The head of the 2 ← 0 band of ⁷Li¹⁰B⁻

For the ⁴Σ⁻ state of ⁷Li¹⁰B⁻, with electron spin ignored, let ρ = r/(2.103 Å) > 0 be the scaled bond length and z = 1 − 1/ρ. At rotational quantum number J, in cm⁻¹,

H_J = 0.924(−d²/dρ² + J(J + 1)/ρ²) + V, V = 70000z² − 60000z³ − 102000z⁴ + 31000z⁵ + 470000z⁶.

The constant B = 0.924 belongs to the reduced mass 4.1254 u. V was fitted to B3LYP/def2-TZVPPD energies from 1.75 to 2.83 Å (rms error 2 cm⁻¹ about its unrounded minimum) and made to keep a single well outside that range; the rounded numbers define H_J.

Its eigenvalues are E(v, J), v = 0, 1, …. The R branch has lines R(J) = E(2, J + 1) − E(0, J). Find a J at which they stop rising and turn back, and prove it. All claims are about this model, not about experiment.

Bounds, including derived ones, are rounded outwards (lower ones down, upper ones up). Widths come from the rounded bounds, not all of which are printed.

An uncertified grid solution has rotational constants B₀ = 0.91458 and B₂ = 0.87615. With m = J + 1 the lines are then near 967.23 + 1.79073m − 0.03843m², highest at J ≈ 22.3. The centrifugal term −4Dm³, with D = 0.924²/70000 = 1.22×10⁻⁵, moves this to 21.3, and the grid's own lines peak at J = 21. A proof needs opposite signs for

R(21) − R(20) = E(2, 22) − E(2, 21) − E(0, 21) + E(0, 20),
R(22) − R(21) = E(2, 23) − E(2, 22) − E(0, 22) + E(0, 21).

Upper bounds alone decide neither. Sharp lower bounds up to v = 2 need a rough one on v = 3. Sturm's theorem gives V ≥ 43600z² on z < 1. This Kratzer potential has the exact levels 43600·(1 − g/n²), with g = 43600/0.924 = 47186.1472 and n = v + ½ + √(g + (J + ½)²). Hence E(3, 20) ≥ 1738.6 (n = 221.688903), E(3, 21) ≥ 1774.9 (n = 221.785128), E(3, 22) ≥ 1812.9 (n = 221.885891) and E(3, 23) ≥ 1852.5 (n = 221.991183).

At J = 22, the 3 functions ρ^(266.8 + k) exp(−260ρ), k = 0, 1, 2, have Ritz values θ = 711.76, 1194.31, 1660.37, rounded up. The residuals (H − θᵢ)φᵢ of the Ritz vectors have the Gram matrix

G ≈ [144.2, −39.27, −12.83; −39.27, 610.7, −143.7; −12.83, −143.7, 1361].

The distances to 1812.9 are d = 1101, 618.6, 152.5. Lehmann's lower bounds are the eigenvalues of the matrix form of Temple's formula,

θᵢδᵢⱼ − Gᵢⱼ/√(dᵢdⱼ) ≈ [711.62, 0.05, 0.03; 0.05, 1193.32, 0.47; 0.03, 0.47, 1651.44],

namely E(0, 22) ≥ 711.62, E(1, 22) ≥ 1193.31 and E(2, 22) ≥ 1651.44.

The table's first two rows take their upper bounds from ρ^266.8 to ρ^268.8, times exp(−260ρ), and each later row adds one power at either end. Widths of enclosures are relative to 2B = 1.848, the spacing of lines near the band's origin. Bounds that are not printed are kept to 7 decimals. Lehmann's times leave out optimizing the Kratzer potential and the exponents.

lower bounds | width of E(0, 22) | width of E(2, 22) | R(21) − R(20) | R(22) − R(21) | time
Kratzer | 2820% | 12300% | [−279, 280] | [−279, 279] | 200 ms
Lehmann, 3 functions | 7.6% | 483% | [−10, 10] | [−10, 10] | 20 ms
Lehmann, 5 functions | 0.014% | 471% | [−9, 9] | [−9, 9] | 20 ms
Lehmann, 7 functions | 0.00027% | 1.4% | [0.023, 0.078] | [−0.063, −0.008] | 30 ms
Lehmann, 9 functions | 2.2×10⁻⁵% | 0.31% | [0.044, 0.056] | [−0.043, −0.029] | 30 ms
Lehmann, 11 functions | 5.4×10⁻⁶% | 0.0028% | [0.050422, 0.050519] | [−0.03575, −0.03563] | 40 ms

Both signs are first decided with 7 functions. The last row gives

J | E(0, J) | E(2, J + 1) | R(J)
20 | [633.9830400, 633.9830401] | [1621.321967, 1621.322012] | [987.3389269, 987.3389720]
21 | [671.9404091, 671.9404092] | [1659.329804, 1659.329855] | [987.3893948, 987.3894459]
22 | [711.6587237, 711.6587238] | [1699.012420, 1699.012479] | [987.3536962, 987.3537553]

So the R branch of ⁷Li¹⁰B⁻ turns back at J = 21, about 20.2 cm⁻¹ above the band's origin. The rigid estimate 22.3 is 1 line too late, and the corrected one, 21.3, names the right line.

Gaps and ratios use the printed bounds unless stated. Intermediate decimals and uncertified values are each rounded from full precision.